Young-diagram inequalities for the SU(4) J₁–J₃ chain

For each n ∈ ℤ, the site aₙ has four states (colours), P swaps two sites, and

H = Σₙ [2 P(aₙ, aₙ₊₁) + P(aₙ, aₙ₊₃)].

Bound the ground-state energy per site, e, in exact rationals.

Bounds and percentage ranges are rounded outwards (lower ends down, upper ends up). The gap and percentages come from the printed bounds.

Averaged over n, let x = ⟨P(aₙ, aₙ₊₁)⟩ and y = ⟨P(aₙ, aₙ₊₃)⟩, so that e = 2x + y. A block here is two groups of sites, with one coupling inside each and one between them. The sum P(A) of all swaps in a group equals Σ(column − row) over the boxes of its Young diagram, which has at most four rows and is written by row lengths. The swaps across are P(A; B) = P(A ∪ B) − P(A) − P(B), and α⊗β → γ gives the diagrams of A, B and A ∪ B. A block's lowest level is a linear inequality on the means, and a linear program combines these.

Single bonds give x ≥ −1 and y ≥ −1, so e ≥ −2 − 1 = −3. Such blocks of three or four gain nothing in x and y alone.

Blocks of five sites:
- P(a₁, a₃, a₅; a₂, a₄) is least for [21]⊗[11] → [2111], at −5 − 0 + 1 = −4, so 2x + y ≥ −2 (the last optimum had −3).
Then e = (2x + y) ≥ −2. An optimal point is x = −1/2, y = −1. Such blocks of six gain nothing in x and y alone.

Bring in the uncoupled p = ⟨P(aₙ, aₙ₊₂)⟩, which must cancel in the end:
- P(a₁, a₂, a₅, a₆; a₃, a₄) is least for [211]⊗[2] → [2211], at −5 + 2 − 1 = −4, tied with [22]⊗[11] → [2211], [22]⊗[2] → [222] and [31]⊗[11] → [3111], so x + y + 2p ≥ −2.
- 2P(a₁, a₃, a₅; a₂, a₄) − P(a₂, a₄) is least for [111]⊗[2] → [2111], at 2(−5 + 3 − 1) − 1 = −7, tied with [21]⊗[11] → [2111] and [21]⊗[2] → [221], so 8x + 4y − p ≥ −7.
- 2P(a₁, a₃; a₂) − P(a₁, a₃) is least for [11]⊗[1] → [111], at 2(−3 + 1) − (−1) = −3, tied with [2]⊗[1] → [21], so 4x − p ≥ −3.
Then e = (1/8)(x + y + 2p) + (7/32)(8x + 4y − p) + (1/32)(4x − p) ≥ −1/4 − 49/32 − 3/32 = −15/8 = −1.875. An optimal point is x = −7/8, y = −1/8, p = −1/2.

All two-group blocks of up to six among seven consecutive sites, with 6 unknowns, stay at −15/8. The uncoupled p was picked with hindsight, by trying subsets of the means in this program's certificate.

From above, take products of antisymmetrized blocks. A swap is −1 inside one, and between blocks its mean is the chance of equal colours. Periods of 1, 2, 3 and 4 sites were searched.
- Single sites, repeated every two sites: give colour 1 to a₁ and colour 2 to a₂. Then x = 0 and y = 0, so e ≤ 0.
- Pairs, repeated every four sites: antisymmetrize a₁a₂ in colours {1, 2} and a₃a₄ in colours {3, 4}. Then x = (−2×1 + 2×0)/4 = −1/2 and y = (2×0 + 2×1/2)/4 = 1/4, so e ≤ −3/4 = −0.75.
- Up to four sites, repeated every four sites: antisymmetrize a₁a₂a₃a₄ in a singlet. Then x = (−3×1 + 1/4)/4 = −11/16 and y = (−1 + 3×1/4)/4 = −1/16, so e ≤ −23/16 = −1.4375.

Numerically, weighted clusters of 8 sites certify e ≥ −1.736 (1 s), and a matrix-product state of bond dimension 32 certifies e ≤ −1.582 (5 s). The gap between the rational bounds −15/8 and −23/16 is 0.438, about 19% of the best upper bound's depth below the infinite-temperature energy of 0.75. By the numerical bounds, the rational lower bound's own error is 31 to 67% of that gap.

The matrix-product state has x = −0.728, y = −0.127 and p = −0.241 (uncertified).

With coupling J on the y bonds, e = 2x + Jy. Leaving out the uncoupled pairs, the inequalities above give:

J | optimal x, y | e ≥
0 to 1 | −1, 0 | −2
1 to 8 | −1/2, −1 | −1 − J